At which order in the interaction does each density-matrix bound fail? The H₆²⁺ ladder at 2.5 Å, (4e, 6o)

The 6 protons form a 2 × 3 square grid, numbered row by row, with the spacing 2.5 Å. H is the Coulomb Hamiltonian of 4 electrons in the 6 active orbitals of a ¹Ag CASSCF/6-31G solution. The orbitals listed are the canonical Hartree–Fock orbitals of this H. This finite model is defined by its integrals in double precision, and its lower bounds say nothing about the continuum.

Orbitals (D2h labels; main atomic weights):
1 (ag): σ; H2/H5 1s 66%, H1/H3/H4/H6 1s 34%
2 (b₂u): σ
3 (b₁u): mixed; H2/H5 1s 73%, H1/H3/H4/H6 1s 26%
4 (ag): mixed; H1/H3/H4/H6 1s 65%, H2/H5 1s 33%
5 (b₃g): σ*
6 (b₁u): σ*; H1/H3/H4/H6 1s 74%, H2/H5 1s 26%

The determinant Φ with occupations |220000⟩ lies at −1.7266 hartree. E is H's lowest singlet eigenvalue, in millihartree (mEh) from there, and −E will be called the correlation energy. Now let F be Φ's Fock operator and H(λ) = F + λ(H − F), with integrals again in double precision. E(λ) is its lowest singlet eigenvalue minus ⟨Φ|H(λ)|Φ⟩. How do the lower bounds on E(λ)/λ² depend on λ?

Energy bounds are rounded outwards (lower ones down, upper ones up). The gaps and percentages that follow come from the printed numbers.

⟨H⟩ is linear in the one- and two-electron density matrices (the moments), so its minimum under conditions that every state obeys is a lower bound, here certified in interval arithmetic. The minimizing moments are called the optimum. With annihilators a, occupations n = a†a and their total N, ⟨B†B⟩ ≥ 0 for any linear combination B of monomials aa (D), a†a† (Q) or a†a (G). For aaa (T1) or a†aa (T2), the three-electron terms cancel in ⟨B†B + BB†⟩ ≥ 0. The moments are spin-invariant, and obey the sum rules ⟨X(N − 4)⟩ = ⟨XS_z⟩ = 0 for X = 1 or a†a.

The orbital energies are −790, −683, −529, −517, −451, −408 mEh. As λ → 0, E/λ² tends to the MP2 energy. In it, moving electrons i,j → a,b gives −c(x² + y² − xy)/Δ, with the repulsion integrals x = (i,a|j,b) and y = (i,b|j,a), the rise Δ in orbital energies, and c = 1, 2 or 4 orderings of the indices. The largest terms are:
2,2 → 4,4: (2,4|2,4) = 104, so −104²/332 = −32.6
1,1 → 3,3: (1,3|1,3) = 121, so −121²/522 = −28.0
2,2 → 5,5: (2,5|2,5) = 107, so −107²/464 = −24.7
1,2 → 3,5: (1,3|2,5) = −52 and (1,5|2,3) = −30, so −4×(52² + 30² − 52×30)/493 = −16.6
1,2 → 5,6: (1,5|2,6) = −51 and (1,6|2,5) = −40, so −4×(51² + 40² − 51×40)/614 = −14.1
2,2 → 6,6: (2,6|2,6) = 77, so −77²/550 = −10.8
2,2 → 3,6: (2,3|2,6) = 45, so −2×45²/429 = −9.4
From unrounded integrals, all terms add up to −158.11 (uncertified).

Bounds on E/λ², from above by the numerically exact full-CI state Ψ, with each gap as a share of that correlation energy. Pauli caps each spin orbital at one electron, and – was not solved. At λ = 2, the lowest state is no longer one that resembles Φ.
λ | weight of Φ | upper | D+Pauli | DQ | DG | DQG | DQG+T1 | DQG+T1+T2
1/32 | 0.99966 | −160.033 | −5181 (3137%) | −300.5 (88%) | −166.92 (4.3%) | −165.06 (3.1%) | −161.548 (0.95%) | –
1/16 | 0.99860 | −161.993 | −2817 (1639%) | −301.0 (86%) | −169.27 (4.5%) | −167.15 (3.2%) | −163.565 (0.97%) | –
1/8 | 0.9941 | −166.0290 | −1622 (877%) | −302.2 (82%) | −174.53 (5.1%) | −172.14 (3.7%) | −168.028 (1.2%) | −166.0332 (0.0025%)
1/4 | 0.9742 | −174.5296 | −997 (471%) | −306.1 (75%) | −186.48 (6.8%) | −184.09 (5.5%) | −178.20 (2.1%) | −174.5761 (0.027%)
1/2 | 0.8792 | −192.704 | −643 (234%) | −318.2 (65%) | −213.4 (11%) | −211.56 (9.8%) | −201.56 (4.6%) | −193.239 (0.28%)
1 | 0.382 | −228.85 | −422.4 (85%) | −367.7 (61%) | −248.02 (8.4%) | −248.02 (8.4%) | −244.06 (6.6%) | −235.39 (2.9%)
2 | 0.000 | −265.14 | −368.0 (39%) | −339.6 (28%) | −275.20 (3.8%) | −275.20 (3.8%) | −273.77 (3.3%) | −268.13 (1.1%)
−1/2 | 0.9401 | −132.5241 | −796 (501%) | −313.5 (137%) | −143.34 (8.2%) | −142.38 (7.4%) | −141.11 (6.5%) | −132.6917 (0.13%)
−1 | 0.825 | −114.385 | −524 (358%) | −386 (237%) | −126.63 (11%) | −126.49 (11%) | −125.84 (10%) | −115.182 (0.70%)
seconds at λ = 1 | – | – | 0.01 | 0.02 | 0.02 | 0.03 | 0.05 | 0.2

If a gap in E goes as λᵖ, then doubling λ multiplies the gap in E/λ² by 2ᵖ⁻².
conditions | λ | p
D+Pauli | 1/32 to 1/16 | 2 + log₂(2655.007/5020.967) = 1.1
DQ | 1/32 to 1/16 | 2 + log₂(139.007/140.467) = 2.0
DG | 1/32 to 1/16 | 2 + log₂(7.277/6.887) = 2.1
DQG | 1/32 to 1/16 | 2 + log₂(5.157/5.027) = 2.0
DQG+T1 | 1/32 to 1/16 | 2 + log₂(1.572/1.515) = 2.1
DQG+T1+T2 | 1/8 to 1/4 | 2 + log₂(0.0465/0.0042) = 5.5
To judge by these couplings: D+Pauli fails already at first order; DQ, DG, DQG and DQG+T1 get the second-order (MP2) term wrong; DQG+T1+T2 has an error that falls much faster than λ².

An eigenvalue is the least value of a condition's mean square over B with coefficients of norm 1. These are uncertified, like the moments below (– if above −10⁻⁵).
λ | 1/8 | 1/4 | 1/2 | 1 | 2 | −1/2 | −1
G at the DQ optimum | −0.020 | −0.083 | −0.31 | −0.89 | −0.64 | −0.23 | −0.55
T1 at the DQG optimum | −0.00072 | −0.0029 | −0.015 | −0.087 | −0.13 | −0.0063 | −0.010
T2 at the DQG optimum | −0.0010 | −0.0049 | −0.028 | −0.11 | −0.16 | −0.010 | −0.023

At λ = 1/4, the DQ optimum violates G, for example on orbital 1 [σ]. For B = a†₁↑a₁↓, B†B = (1−n₁↑)n₁↓ = n₁↓ − n₁↑n₁↓ has the mean 0.002 in Ψ, but −0.009 in that optimum.

At λ = 1/4, the DQG optimum violates T1, for example on orbitals 1, 2 [σ] and 3, 4 [mixed]. Take B₁ = a₂↓a₂↑a₁↑, B₂ = a₄↓a₄↑a₁↑ and B₃ = a₃↓a₃↑a₁↑ (braces are anticommutators).
rounded mean of | Ψ | DQG
{B₁†, B₁} = n₁↑n₂↑n₂↓ + (1−n₁↑)(1−n₂↑)(1−n₂↓) = 1 − n₁↑ − n₂↑ − n₂↓ + n₁↑n₂↑ + n₁↑n₂↓ + n₂↑n₂↓ | 0.97442 | 0.97847
{B₂†, B₂} = n₁↑n₄↑n₄↓ + (1−n₁↑)(1−n₄↑)(1−n₄↓) | 0.01498 | 0.01160
{B₃†, B₃} = n₁↑n₃↑n₃↓ + (1−n₁↑)(1−n₃↑)(1−n₃↓) | 0.00291 | 0.00158
{B₁†, B₂} = [n₁↑ + (1−n₁↑)]a†₂↑a†₂↓a₄↓a₄↑ = a†₂↑a†₂↓a₄↓a₄↑ | −0.08348 | −0.08508
{B₁†, B₃} = [n₁↑ + (1−n₁↑)]a†₂↑a†₂↓a₃↓a₃↑ = a†₂↑a†₂↓a₃↓a₃↑ | −0.02087 | −0.01333
{B₂†, B₃} = [n₁↑ + (1−n₁↑)]a†₄↑a†₄↓a₃↓a₃↑ = a†₄↑a†₄↓a₃↓a₃↑ | 0.00382 | 0.00408
For B = B₁ + 12B₂ − 19B₃, the last column gives ⟨B†B + BB†⟩ = 0.97847 + 144×0.01160 + 361×0.00158 − 24×0.08508 + 38×0.01333 − 456×0.00408 = −0.17661, against 1.22967 in Ψ.

At λ = 1/4, the DQG optimum violates T2, for example on orbitals 1, 2 [σ] and 4 [mixed]. Take B₁ = a†₂↓a₄↑a₂↑ and B₂ = a†₄↓a₄↑a₁↑.
rounded mean of | Ψ | DQG
{B₁†, B₁} = n₂↑(1−n₂↓)n₄↑ + (1−n₂↑)n₂↓(1−n₄↑) = n₂↓ − n₂↑n₂↓ + n₂↑n₄↑ − n₂↓n₄↑ | 0.0023 | 0.0019
{B₂†, B₂} = n₁↑n₄↑(1−n₄↓) + (1−n₁↑)(1−n₄↑)n₄↓ | 0.0000 | 0.0001
{B₁†, B₂} = −[n₄↑ + (1−n₄↑)]a†₂↑a†₄↓a₂↓a₁↑ = −a†₂↑a†₄↓a₂↓a₁↑ | −0.0001 | −0.0018
For B = B₁ + B₂, the last column gives ⟨B†B + BB†⟩ = 0.0019 + 0.0001 − 2×0.0018 = −0.0016, against 0.0021 in Ψ.

At λ = 2, the DQ optimum violates G, for example on orbitals 4 [mixed] and 6 [σ*]. Take B₁ = a†₄↑a₆↑ and B₂ = a†₆↓a₄↓.
rounded mean of | Ψ | DQ
B₁†B₁ = (1−n₄↑)n₆↑ = n₆↑ − n₄↑n₆↑ | 0.379 | 0.145
B₂†B₂ = n₄↓(1−n₆↓) = n₄↓ − n₄↓n₆↓ | 0.169 | 0.110
B₁†B₂ = a†₆↑a₄↑a†₆↓a₄↓ = a†₆↑a†₆↓a₄↓a₄↑ | −0.067 | −0.398
In the last column the cross term's size exceeds the Cauchy–Schwarz limit √(0.145×0.110) = 0.126. For B = B₁ + B₂, ⟨B†B⟩ = 0.145 + 0.110 − 2×0.398 = −0.541, against 0.414 in Ψ.

The DQ gap is 7.2 times the DG gap with repulsion (λ = 1), and 22 times it with attraction (λ = −1).